Bounds on the pair-binding energy of a seven-site cluster with 12 bonds in the attractive Hubbard model

The seven sites have one orbital each, and the 12 bonds are 1–2–3–4–5, 1–3, 1–4, 1–5, 2–4, 2–5, 2–6, 2–7 and 3–5. The Hamiltonian is H = −t Σ hᵢⱼ + U Σ nᵢ↑nᵢ↓, where hᵢⱼ = Σσ (c†ᵢσ cⱼσ + h.c.) hops along a bond. Here t = 1 and U = −3, so energies are in units of t.

E(N) is the lowest energy of this finite lattice model with N electrons and any spin. We bound Δ = E(8) + E(6) − 2E(7).

Bounds are rounded outwards (lower ones down, upper ones up). Differences and percentages come from the printed numbers.

The one-electron levels are −4.105, −0.777, 0, 1 (three times) and 1.882, so seven free electrons leave an open shell, with one in the three orbitals at 1.

energy | N = 6 | N = 7 | N = 8 | second difference
free electrons | −9.764 | −8.764 | −7.764 | 0.000
least interaction energy | −9 | −9 | −12 | −3
best determinant found (upper bounds) | −15.484 | −15.340 | −16.630 | −1.434
Lanczos vector (upper bounds) | −15.719 | −15.556 | −17.328 | −1.935

The Lanczos vectors have spins 0, 1/2 and 0. To prove Δ < 0, a lower bound on E(7) must exceed the mean of its neighbours' upper bounds, −16.5235. For each N we minimize ⟨H⟩ over moments for which ⟨A†B⟩ is a positive semidefinite matrix and ⟨A†(Σnᵢ − N)⟩ = 0, averaging over the 48 permutations of the sites that preserve H, and verify the dual solution in interval arithmetic. For N = 7 every multiplet has a member with total Sᶻ = ½, so that is fixed too. Rung 0 draws A and B from 1, cᵢσ, nᵢ, nᵢ↑nᵢ↓, cᵢ↑cᵢ↓ and the spins Sᵢ, and each later rung adds a family, all together with adjoints, spin-rotated images and i ↔ j.

rung | added | most moments | seconds | E(6) ≥ | E(7) ≥ | E(8) ≥ | Δ ≥ | Δ ≤
0 | – | 68 | 0.1 | −18.765 | −17.765 | −19.765 | −7.418 | 2.483
1 | nᵢ↓cᵢ↑ on the 7 sites | 94 | 0.1 | −15.864 | −15.864 | −17.865 | −2.617 | −1.319
2 | c†ⱼ↓cᵢ↑cᵢ↓ on the 12 bonds | 171 | 0.2 | −15.801 | −15.757 | −17.702 | −2.391 | −1.533
3 | nᵢcⱼ↑ on the 12 bonds | 248 | 0.4 | −15.723 | −15.574 | −17.345 | −1.956 | −1.899
4 | c†c and cc on all 21 pairs (the D, Q and G conditions) | 342 | 1.1 | −15.721 | −15.563 | −17.335 | −1.944 | −1.921
5 | c†ₖ↓cᵢ↑cᵢ↓ on the 9 pairs i, k two bonds apart | 414 | 1 | −15.721 | −15.562 | −17.332 | −1.941 | −1.923

Rung 1 is the first to prove Δ < 0, so no chemical potential makes N = 7 the ground state. Moving one electron between two separate copies that hold 7 each lowers their total energy by 1.923 to 1.941. Rung 2 shows that the determinants' −1.434 is too high. The last brackets on the three energies are 0.002, 0.006 and 0.004 wide, which makes that on Δ 0.018 wide, or 0.93% of the trial states' |Δ|.

Rung 5 gives these bounds when it is told less about the sector. With only the mean number fixed, it admits an equal mixture of 6 and 8 electrons, so no list of operators could prove Δ < 0.

rung 5 with | E(6) ≥ | E(7) ≥ | E(8) ≥ | Δ ≥ | Δ ≤
no condition on Sᶻ | −15.721 | −16.367 | −17.332 | −1.941 | −0.313
only ⟨Σnᵢ⟩ = N | −15.721 | −16.533 | −17.332 | −1.941 | 0.019

These are some of the last rung's uncertified moments, with the symmetry-averaged trial states' in brackets.

moment | N = 6 | N = 7 | N = 8
⟨n₁⟩ | 0.430 (0.430) | 0.691 (0.690) | 0.937 (0.937)
⟨n₂⟩ | 0.602 (0.602) | 0.604 (0.601) | 0.602 (0.597)
⟨n₆⟩ | 1.839 (1.839) | 1.816 (1.820) | 1.825 (1.827)
Σ⟨nᵢ↑nᵢ↓⟩ | 2.160 (2.160) | 2.486 (2.481) | 3.370 (3.368)

Around other electron numbers, rung 5 gives:

N | E(N) ≥ | E(N) ≤ | Δ ≥ | trial Δ | Δ ≤
3 | −10.072 | −10.071 | – | – | –
4 | −12.516 | −12.510 | 1.748 | 1.755 | 1.767
5 | −13.200 | −13.194 | −1.849 | −1.841 | −1.829
6 | −15.721 | −15.719 | 2.676 | 2.688 | 2.692
7 | −15.562 | −15.556 | −1.941 | −1.935 | −1.923
8 | −17.332 | −17.328 | 1.945 | 1.955 | 1.963
9 | −17.149 | −17.145 | −1.911 | −1.904 | −1.896
10 | −18.869 | −18.866 | 2.012 | 2.017 | 2.023
11 | −18.571 | −18.570 | – | – | –